Boundary terms in a cluster bound for the depleted Kondo model on the diamond chain at n = 1

Spin-½ electrons move on an infinite one-dimensional lattice with sites A, B and C in each cell. Each site i of kind A also has a localized spin ½, labelled i′. Each cell's bonds, with the far end's cell offset in brackets, are A–B, A–C, B–A(1), C–A(1). Coordination numbers are 4 for A, and 2 for B and C.

  H = −Σ_bonds t T_ij + Σ_sites J_K S_i·S_i′,

with T_ij = Σ_σ (c†_iσ c_jσ + h.c.) and S_i the spin at i. Here t = 1; J_K = −4 on A; J_K = 0 on B and C. There is n = 1 electron per site, and e is the ground-state energy per site.

Take the cluster A0 B0 A1 B1, with sites numbered 1 to 4 in that order. Sites are named by position, so B1 is site B of cell 1. Which equalities between the means of equivalent operators raise its lower bound on e most, starting from equal weights?

Bounds are rounded outwards (lower ones down, upper ones up). Gaps and percentages come from the printed numbers.

Averaging a ground state over the lattice's symmetries keeps its energy and gives equivalent terms equal means. The equivalent sites are B ~ C. So if a cluster operator h has the same total coefficient, for each type of term, as one cell of H, then 3e = ⟨h⟩, which is at least the lowest level λ of h over all sectors of particle number and Sᶻ. Particle–hole symmetry makes a chemical potential unnecessary. A cluster's means refer to the lowest state of h, or to a mixture if there are several. The cluster has the bonds 12 23 34. Equal weights give
  h = −(4/3)(T_12 + T_23 + T_34) − 2(S_1·S_1′ + S_3·S_3′),
and e ≥ −2.0564. The largest sector has 104 states. Some of the means that should agree are (uncertified)
  S_1·S_1′ 0.099, S_3·S_3′ 0.076;
  T_12 1.729, T_23 0.901, T_34 1.735.

Upper bounds come from trial states. Uncorrelated sites, filled at random so as to minimize just the on-site terms, have energy −1/3. A Fermi sea among frozen local spins (a net spin of 0.17 per site) gives e ≤ −1.2681. Matrix-product states of bond dimension 16, 40 and 100 give e ≤ −1.2965, −1.3001 and −1.3012. A gap is the distance from a lower bound to −1.3012, relative to the energy −1/3 + 1.3012 ≈ 0.9679 gained over the uncorrelated sites.

If operators F and G are equivalent in the lattice, a multiple of F − G may be added to h, and the best one forces ⟨F⟩ = ⟨G⟩. We write q_i = n_i − 1, P_ij = c†_i↑ c†_i↓ c_j↓ c_j↑ + h.c. and Y_ij = Σ_σ (c†_iσ c_jσ + h.c.)(n_i,−σ − n_j,−σ)². For the five types of operator whose means disagree most, among simple ones on up to three orbitals, imposing just the most violated relation gives
  Y_34 − Y_23, with mean 1.010: e ≥ −1.9699;
  T_34 − T_23, with mean 0.834: e ≥ −1.9736;
  q_3² T_12 − q_1² T_23, with mean 0.426: e ≥ −2.0149;
  q_2² T_34 − q_4² T_23, with mean 0.410: e ≥ −2.0195;
  P_34 − P_23, with mean 0.272: e ≥ −1.9983.
Each step below makes such trials and keeps the best, reoptimizing all coefficients. An arrow is a translation, and ~ another symmetry.
step | F | G | their sites | ⟨F⟩, ⟨G⟩ before | both after | lower bound | its rise as a share of the starting gap
1 | Y_34 | Y_23 | A1 B1 ~ B0 A1 | 1.560, 0.550 | 1.037 | −1.9699 | 11%
2 | q_2² | q_4² | B0 → B1 | 0.492, 0.418 | 0.476 | −1.9665 | 0.5%
3 | S_1·S_1′ | S_3·S_3′ | A0 → A1 | 0.116, 0.073 | 0.090 | −1.9602 | 0.8%
4 | T_12 | T_34 | A0 B0 → A1 B1 | 1.412, 1.362 | 1.387 | −1.9529 | 1.0%
5 | T_12 | T_23 | A0 B0 ~ B0 A1 | 1.387, 1.365 | 1.379 | −1.9504 | 0.3%

At step 3 the largest mismatch, 0.070 between q_3² T_12 and q_1² T_23, would have gained 0.0013, against 0.0063 for the one kept. Steps 1 and 2 bring in operators that h did not contain. Rounded to three decimals, which removes steps 1 and 2, the final certificate adds to h
  1.997(S_1·S_1′ − S_3·S_3′) + 0.664(T_12 − T_34) + 0.667(T_12 − T_23).
With 0, 1, 2, … electrons the lowest levels are about 0.00, −3.37, −5.848, −5.850, −5.851, −5.850, −5.848, −3.37, 0.00. The proved minimum gives e ≥ −5.8512/3 = −1.9504.

Optimizing the weights of H's terms imposes 3 relations and gives −1.9504. Whole families (on any orbitals, primed or not), with X_ij = Σ_σ (c†_iσ c_jσ + h.c.)(n_i,−σ − ½) and S_ij = ½ c†_i σ c_j + h.c. (σ being the Pauli matrices), add next to nothing to that. The trials were of q_i², q_i q_j, S_i·S_j, P_ij, X_ij, Y_ij, q_i² q_j², S_k·S_ij, q_k² T_ij and q_k² S_i·S_j, alone and in combination.

The gap 0.6492 of the best bound splits among the terms of H by the difference of their uncertified means:
term | coefficient per site | mean in the bound | in the best trial state | part of the gap
S_i·S_i′ on A | −4/3 | 0.084 | 0.116 | −0.043
T_ij | −4/3 | 1.379 | 0.860 | 0.692

Result: −1.9504 ≤ e ≤ −1.3012, a gap of 67%. The lower bound comes from step 5, as worked above. The best mean-field energy found, −1.2681, is too high by 0.0331 to 0.6823.